A ring of 25 squares around 1/10 of a flux quantum

· A B · · · ·
C D E F G H I
J K ○ ○ L M N
O P ○ Q R S T
U V W X Y · ·

A flux f = 1/10 threads the hole ○, and the lettered unit squares are field-free, with Neumann walls. Bound the lowest eigenvalue λ₁ of the continuum magnetic Laplacian.

Bounds, including those on the difference between two levels, are rounded outwards (lower ones down, upper ones up). Gaps and that difference come from the printed bounds.

For an upper bound, let ψ have constant modulus, and let its phase change only across the strips from the hole to the outside: F and W of length 1; BE, JK, OP and QX of length 2; LMN of length 3; QRST of length 4. They cross at right angles in Q, and add like resistors, to Σ1/length = 55/12, so λ₁ ≤ (π/5)²/(25×55/12) ≤ 0.00345.

From below, split ψ into its means on the squares and a remainder, which costs at least π². That gives 1/λ₁ ≤ 1/a + 1/π², where a is the lowest level of the squares' graph Laplacian, with the phase π/5 on VW. Less 0.00177, that matrix has these Gaussian pivots:

square | neighbours | diagonal | pivot
A | B D | 1.99823 | 1.998
B | A E | 1.99823 | 1.498
C | D J | 1.99823 | 1.998
D | A C E K | 3.99823 | 2.830
E | B D F | 2.99823 | 1.702
F | E G | 1.99823 | 1.411
G | F H L | 2.99823 | 2.289
H | G I M | 2.99823 | 2.561
I | H N | 1.99823 | 1.608
J | C K O | 2.99823 | 2.358
K | D J P | 2.99823 | 1.745
L | G M R | 2.99823 | 2.458
M | H L N S | 3.99823 | 2.909
N | I M T | 2.99823 | 1.793
O | J P U | 2.99823 | 2.402
P | K O V | 2.99823 | 1.700
Q | R X | 1.99823 | 1.998
R | L Q S Y | 3.99823 | 2.964
S | M R T | 2.99823 | 2.024
T | N S | 1.99823 | 0.580
U | O V | 1.99823 | 1.399
V | P U W | 2.99823 | 1.139
W | V X | 1.99823 | 1.121
X | Q W Y | 2.99823 | 1.382
Y | R X | 1.99823 | 0.00023

All 25 are positive, so a > 0.00177 and λ₁ ≥ 0.00176. On Crouzeix–Raviart triangles of diameter h:

h | edges | Liu's bound | linear Ritz | gap/Ritz | time
1 | 166 | 0.00190 | 0.00236 | 19% | 30 ms
1/2 | 632 | 0.00202 | 0.00221 | 8.6% | 60 ms
1/4 | 2464 | 0.002076 | 0.002147 | 3.3% | 0.1 s
1/8 | 9728 | 0.002096 | 0.002125 | 1.4% | 0.4 s

Given Liu's bound on a higher level, Lehmann–Goerisch with quartic elements encloses two.

f | graph bound | given | λ₁ | λ₂ | strips' bound
1/16 | 0.000694 | λ₃ ≥ 0.323 | 0.0008255 to 0.0008256 | 0.1308 to 0.1309 | 3π²/22000 ≤ 0.00135
1/10 | 0.00176 | λ₃ ≥ 0.327 | 0.002110 to 0.002111 | 0.1272 to 0.1274 | 12π²/34375 ≤ 0.00345
1/8 | 0.00276 | λ₃ ≥ 0.331 | 0.003293 to 0.003294 | 0.1241 to 0.1242 | 3π²/5500 ≤ 0.00539
1/4 | 0.0108 | λ₃ ≥ 0.354 | 0.01302 to 0.01303 | 0.1022 to 0.1023 | 3π²/1375 ≤ 0.0216
3/8 | 0.0241 | λ₃ ≥ 0.379 | 0.02863 to 0.02864 | 0.07631 to 0.07632 | 27π²/5500 ≤ 0.0485
7/16 | 0.0320 | λ₃ ≥ 0.386 | 0.03804 to 0.03805 | 0.06403 to 0.06404 | 147π²/22000 ≤ 0.0660
1/2 | 0.0381 | λ₃ ≥ 0.389 | 0.04489 to 0.04490 | 0.05619 to 0.05620 | 12π²/1375 ≤ 0.0862

At f = 1/2 they avoid crossing by 0.0112 to 0.0114, and the lower quartic state has these probabilities, in percent and uncertified:

   ·  1.7  2.2    ·    ·    ·    ·
 0.7  1.2  2.4  4.4  6.6  8.1  8.8
 0.3  0.4    ○    ○  7.0  8.0  8.8
<0.1 <0.1    ○  5.1  6.4  7.8  8.7
<0.1  0.2  1.6  4.0  5.6    ·    ·